Moment hierarchy for a compass-type model on the centred pyrochlore lattice, K = (−1, −1, −1)

Spins 1/2 with Pauli matrices σ = (X, Y, Z) sit on the infinite centred pyrochlore lattice (an extra site inside every tetrahedron). Its 3D cell has six sites (A1 to A4, B1, B2), and A2(0,1,0) is A2 shifted by (0,1,0) cells. Each cell's 20 bonds form three symmetry classes:
class 1, K₁ = −1: x-bonds A1–A2, A1–A2(0,1,0), A3–A4, A3–A4(−1,0,−1); y-bonds A1–A3, A1–A3(1,0,0), A2–A4, A2–A4(0,−1,−1) (making a connected net)
class 2, K₂ = −1: x-bonds A2–A3, A2–A3(1,−1,0); y-bonds A1–A4, A1–A4(0,0,−1) (making chains)
class 3, K₃ = −1: x-bonds A2–B1(0,−1,0), A2–B2, A3–B1(−1,0,0), A3–B2; y-bonds A1–B1, A1–B2, A4–B1(0,0,1), A4–B2 (spokes, making a connected net)
H = Σ K σᵞᵢσᵞⱼ counts each bond once. Here γ is the bond's own axis. Bound the ground-state energy per site, e.

Bounds and proved ranges are rounded outwards (lower ends down, upper ends up). Gaps and percentages come from the printed numbers.

Let k₁, k₂, k₃ be the means of ⟨σᵞσᵞ⟩ over each class. Then e = −(4/3)k₁ − (2/3)k₂ − (4/3)k₃. A symmetry that permutes the bonds' axes permutes X, Y and Z with them, by a rotation that includes time reversal if the permutation is odd. Squares give a first bound. Products are symmetrized, so that anticommuting strings cancel, and a string outside H is bounded by ±1.
Call A1 site 0 and A2, A2(0,1,0), A3, A3(1,0,0), A4, A4(0,0,−1), B1, B2 sites 1 to 8, with T₁ = X₀X₁+X₀X₂+Y₀Y₃+Y₀Y₄, T₂ = Y₀Y₅+Y₀Y₆ and T₃ = Y₀Y₇+Y₀Y₈. For V = −3.77 + 0.73 T₁ + T₂,
  0 ≤ V² = 14.2129 − 5.5042 T₁ − 7.54 T₂ + 0.5329 T₁² + 1.46 T₁T₂ + T₂².
On average T₁ = 4k₁, T₂ = 2k₂, T₁² ≤ 8, T₁T₂ ≤ 4 and T₂² ≤ 4, so −22.0168 k₁ − 15.08 k₂ ≥ −28.3161.
Call B1 site 0 and A2(0,1,0), A3(1,0,0), A1, A4(0,0,−1) sites 1 to 4, with T₁ = X₀X₁+X₀X₂+Y₀Y₃+Y₀Y₄. For V = −2.77 + T₁,
  0 ≤ V² = 7.6729 − 5.54 T₁ + T₁².
On average T₁ = 4k₃ and T₁² = 4 + 4k₂, so 4k₂ − 22.16 k₃ ≥ −11.6729.
Multiplying by 0.06017 and 0.06017 and adding gives e ≥ −2.40614 + R, with the remainder R = −0.00859 k₁ + 0.00002 k₂ + 0.00004 k₃ (rounded away from zero). Since k₁ ≤ 1, k₂ ≥ −1 and k₃ ≥ −1, R ≥ −0.00865. So e ≥ −2.4148.

Any state bounds e from above. These repeat a unit along the given cell vectors, perhaps with commuting or disjoint gates on top, so that interval arithmetic can evaluate them on the infinite lattice.
optimized unit | repeated by | e ≤
six unentangled spins | (1,0,0) (0,1,0) (0,0,1) | −1.9131
six spins with 20 commuting gates exp(−iθSᶻSᶻ), one a bond, in local axes | (1,0,0) (0,1,0) (0,0,1) | −1.9406
one 16-site and one 8-site cluster | (1,0,2) (1,0,0) (1,−2,0) | −1.9309
one 16-site and one 8-site cluster joined by four 4-site gates | (1,0,1) (1,−2,−1) (0,1,−1) | −1.9411

The matrix ⟨P†Q⟩ over any list of operators is positive semidefinite in every state. A ground state averaged over symmetries keeps its energy, so entries can be equated under translations and 8 point operations, and many vanish or coincide by spin symmetries and time reversal. Optimizing over the remaining entries, or moments, is a semidefinite program, whose dual certificate is verified in interval arithmetic. Lists are centred on A1 and B1, with 1 included, and reach is the sum of an operator's sites' distances from the centre, in bonds. For example, with A1, A2, A3, A4 as sites 0 to 3, the matrix's real part includes
P \ Q | X₀ | X₁ | iZ₀Y₂ | iZ₀Y₃
X₀ | 1 | k₁ | k₁ | k₂
X₁ | k₁ | 1 | 0 | 0
iZ₀Y₂ | k₁ | 0 | 1 | ⟨Y₂Y₃⟩
iZ₀Y₃ | k₂ | 0 | ⟨Y₂Y₃⟩ | 1

rung | operators added (how many at each centre) | moments | e ≥ | relative gap to −1.9411 | uncertified k₁, k₂, k₃ | seconds
1 | X, Y, Z to reach 1 (27+15); H's own bond strings to reach 1 (8+4) | 39 | −2.2253 | 15% | 0.69, 0.67, 0.65 | <0.1
2 | X, Y, Z to reach 2 (99+63); H's own bond strings to reach 2 (20+10) | 311 | −2.2253 | 15% | 0.69, 0.67, 0.65 | <0.1
3 | other Pauli strings on bonds to reach 2 (160+80) | 1200 | −1.9932 | 2.7% | 0.47, 0.76, 0.65 | 0.8
4 | X, Y, Z to reach 4 (621+459); H's own bond strings to reach 6 (272+182) | 6773 | −1.9807 | 2.0% | 0.46, 0.76, 0.65 | 110

Starting from rung 3's −1.9932, each group of operators is either dropped or extended by one shell, and the extensions' gains were used to choose rung 4:
operators | e ≥ if dropped | next reach (how many) | moments | e ≥ if extended
X, Y, Z | −2.0259 | 3 (297+207) | 1763 | −1.9842
H's own bond strings | −1.9958 | 3 (44+26) | 1616 | −1.9932
other Pauli strings on bonds | −2.2253 | not run | – | –
Dropping other Pauli strings on bonds costs most, 0.2321 or 445% of that rung's gap. Of the extensions that were run, that of X, Y, Z gains most, 0.009 or 17% of that rung's gap.

Rung 4 raises the −2.4148 worked out above to −1.9807, with a separate certificate that isn't printed. So −1.9807 ≤ e ≤ −1.9411, which is 0.0280 to 0.0676 below the unentangled state's −1.9131. Minimizing and maximizing a mean under rung 3 and e ≤ −1.9411 bounds it too.
symmetry-averaged mean | rung 4, uncertified | best trial state | proved range
k₁ | 0.457 | 0.410 | 0.328 to 0.563
k₂ | 0.762 | 0.795 | 0.580 to 0.895
k₃ | 0.648 | 0.648 | 0.581 to 0.683

At other values of K₂, rung 3 and a state with commuting gates, its repeating unit and angles chosen afresh for each row, give these bounds, beside the rung's uncertified means:
K₂ | e ≥ | e ≤ | relative gap | k₁ | k₂ | k₃
−1.75 | −2.3973 | −2.3598 | 1.6% | 0.39 | 0.85 | 0.67
−1.5 | −2.2578 | −2.2160 | 1.9% | 0.41 | 0.82 | 0.66
−1.25 | −2.1227 | −2.0760 | 2.2% | 0.44 | 0.79 | 0.66
−0.75 | −1.8707 | −1.8106 | 3.3% | 0.50 | 0.71 | 0.64
−0.5 | −1.7565 | −1.6871 | 4.1% | 0.53 | 0.66 | 0.63
0 | −1.5562 | −1.4710 | 5.8% | 0.57 | 0.54 | 0.60